Weighted cluster bounds for the attractive Hubbard model on the stub chain at n = 1

Spin-½ electrons move on an infinite one-dimensional lattice with sites A, B and C in each cell. Each cell's bonds, with the far end's cell offset in brackets, are of two types:
  α (backbone): A–B, B–A(1), with t = 1
  β (stubs): A–C, with t = 2
Coordination numbers are 3 for A, 2 for B, and 1 for C.

  H = −Σ_bonds t T_ij + Σ_sites (U/2) q_i²,

with T_ij = Σ_σ (c†_iσ c_jσ + h.c.) and q_i = n_i − 1. Here U = −1. There is n = 1 electron per site, and e is the ground-state energy per site. How well do clusters of 2 to 8 sites, and stars, bound e from below?

Bounds are rounded outwards (lower ones down, upper ones up), and levels are rounded down unless marked “about”. Unless stated otherwise, gaps and percentages come from the printed numbers.

Single bonds. Sharing each site's terms equally among its bonds writes H as a sum of two-site operators h.
  α, 2 per cell (1 = A, 2 = B): h = −T_12 − (1/6) q_1² − 0.25 q_2². Its covalent and even ionic singlets form [[0, −2], [−2, −5/12]]. With N = 0 to 4 electrons the lowest levels are −5/12, −5/24 − (1/24)√577 ≥ −1.2093, −5/24 − (1/24)√2329 ≥ −2.2192, −5/24 − (1/24)√577 ≥ −1.2093 and −5/12.
  β, 1 per cell (1 = A, 2 = C): h = −2 T_12 − (1/6) q_1² − 0.5 q_2². Its covalent and even ionic singlets form [[0, −4], [−4, −2/3]]. The levels are −2/3, −1/3 − (1/6)√145 ≥ −2.3403, −1/3 − (1/3)√145 ≥ −4.3472, −1/3 − (1/6)√145 ≥ −2.3403 and −2/3.
The minima add, so e ≥ [2 × (−2.2192) − 4.3472]/3 ≥ −2.9286.

Stars. Give each site its own terms and half of each of its bonds. Its neighbours then enter through a single orbital 2, with hopping ½√(Σt²).
  A: Σt² = 2 × 1² + 2², so h = −√1.5 T_12 − 0.5 q_1², with lowest levels −0.5, −1.5, −0.25 − 0.25√97 ≥ −2.7123, −1.5 and −0.5 for N = 0 to 4.
  B: Σt² = 2 × 1², so h = −√0.5 T_12 − 0.5 q_1², with lowest levels −0.5, −1, −0.25 − 0.25√33 ≥ −1.6862, −1 and −0.5 for N = 0 to 4.
  C: Σt² = 2², so h = −T_12 − 0.5 q_1², with lowest levels −0.5, −0.25 − 0.25√17 ≥ −1.2808, −0.25 − 0.25√65 ≥ −2.2656, −0.25 − 0.25√17 ≥ −1.2808 and −0.5 for N = 0 to 4.
So e ≥ [−2.7123 − 1.6862 − 2.2656]/3 ≥ −2.2214.

Upper bounds come from trial states. Uncorrelated sites, filled at random so as to minimize just the on-site terms, have energy −0.5. A BCS state (on-site pair amplitudes up to 0.37) gives e ≤ −1.92281. Matrix-product states of bond dimension 16, 40 and 100 give e ≤ −1.92936, −1.93082 and −1.93093. A gap is the distance from a lower bound to −1.93093, relative to the energy −0.5 + 1.93093 = 1.43093 gained over the uncorrelated sites.

Anderson's clusters. Averaging a ground state over the lattice's symmetries keeps its energy and gives equivalent terms equal means. So if a cluster operator h has the same total coefficient, for each type of term, as one cell of H, then 3e = ⟨h⟩, which is at least the lowest level λ of h over all sectors of particle number and Sᶻ. Particle–hole symmetry makes a chemical potential unnecessary. A cluster's means refer to the lowest state of h, or to a mixture if there are several. The table gives the lower bound on e when each total is shared equally, and when the shares are optimized. Sites are named by position, so B1 is site B of cell 1.
row | sites | shape | bonds | largest sector | equal weights | optimized | gap | seconds
(a) | A0 B0 C0 | path | 1α 1β | 9 | −2.18717 | −2.18717 | 18% | <0.1
(b) | B0 A1 B1 C1 | star | 2α 1β | 36 | −1.95838 | −1.95838 | 1.9% | <0.1
(c) | A0 B0 C0 A1 C1 | path | 2α 2β | 100 | −2.10247 | −2.10247 | 12% | <0.1
(d) | A0 B0 A1 B1 C1 | tree | 3α 1β | 100 | −2.20042 | −1.94910 | 1.3% | 0.2
(e) | A0 B0 C0 A1 B1 C1 | tree | 3α 2β | 400 | −2.00908 | −1.94616 | 1.1% | 0.5
(f) | A0 B0 A1 B1 C1 A2 | tree | 4α 1β | 400 | −2.33341 | −1.94764 | 1.2% | 0.3
(g) | B0 A1 B1 C1 A2 B2 C2 | tree | 4α 2β | 1225 | −1.94689 | −1.93532 | 0.31% | 0.8
(h) | A0 B0 C0 A1 B1 C1 A2 C2 | tree | 4α 3β | 4900 | −2.02159 | −1.94479 | 0.97% | 8
With equal weights (c), (d), (e), (f) and (h) each lose to some smaller cluster. Optimized, (e) with 6 sites beats every equal-weight row.

Number the sites as listed, from 1. Row (d) has bonds α 12 23 34, β 35. Its optimized weights round to
  h = −0.07 T_12 − 1.03 T_23 − 0.9 T_34 − 2 T_35 + 0.03 q_1² − 0.53 q_3² − 0.49 q_2² − 0.01 q_4² − 0.5 q_5².
With 0, 1, 2, … electrons the lowest levels are about −1.50, −3.45, −5.807, −5.847, −5.847, −5.847, −5.847, −5.847, −5.807, −3.45, −1.50. The proved minimum gives e ≥ −5.84737/3 ≥ −1.94913. A separate certificate, not shown, has less rounded coefficients, and its own minimum over all particle numbers gives −1.94910.

Row (e) has bonds α 12 24 45, β 13 46. Its optimized weights round to
  h = −0.117 T_12 − 1.02 T_24 − 0.863 T_45 − 0.05 T_13 − 1.95 T_46 + 0.01 q_1² − 0.51 q_4² − 0.526 q_2² + 0.026 q_5² + 0.001 q_3² − 0.501 q_6².
The levels are about −1.50, −3.40, −5.70, −5.77, −5.838, −5.838, −5.838, −5.838, −5.838, −5.77, −5.70, −3.40, −1.50. The proved minimum gives e ≥ −5.83849/3 ≥ −1.94617. A separate certificate with less rounded coefficients gives −1.94616.

Row (g) has bonds α 12 23 35 56, β 24 57. In its certificate, h is the sum over rows of the coefficient times the average of the operators.
operators | equal share | mean at equal shares (uncertified) | optimized coefficient, rounded
T_ij on α bonds, total −2:
  T_12, T_56 | 1/2 | 0.79 | −0.84
  T_23, T_35 | 1/2 | 0.74 | −1.16
q_i² on B, total −0.5:
  q_1², q_6² | 2/3 | 0.87 | 0.02
  q_3² | 1/3 | 0.78 | −0.52
The terms that leave no choice add −2(T_24 + T_57)/2 − 0.5(q_2² + q_5²)/2 − 0.5(q_4² + q_7²)/2.
The levels are about −1.50, −2.58, −3.80, −4.74, −5.806, −5.805, −5.806, −5.805, −5.806, −5.805, −5.806, −4.74, −3.80, −2.58, −1.50. The proved minimum gives e ≥ −5.80625/3 ≥ −1.93542. A separate certificate with less rounded coefficients gives −1.93532. Equal weights let ⟨q_1²⟩ exceed ⟨q_3²⟩ by 0.09, and the optimum brings both to about 0.79.

Reweighting (g) gains 0.01157, or 72% of its gap at equal weights. By the unrounded bounds of separate runs, reweighting only q_i² gives 39% of that gain and only T_ij gives 3%.

The gap 0.00439 of (g) splits among the terms of H by the difference of their uncertified means:
term | coefficient per site | mean in the bound | in the best trial state | part of the gap
T_ij on α bonds | −2/3 | 0.7409 | 0.7199 | 0.0140
T_ij on β bonds | −2/3 | 1.6813 | 1.6957 | −0.0096
q_i² on A | −1/6 | 0.5419 | 0.5424 | −0.0001
q_i² on B | −1/6 | 0.7916 | 0.7917 | −0.00002
q_i² on C | −1/6 | 0.5896 | 0.5892 | 0.0001

Result: −1.93532 ≤ e ≤ −1.93093, a gap of 0.31%. The lower bound comes from the separate certificate for row (g).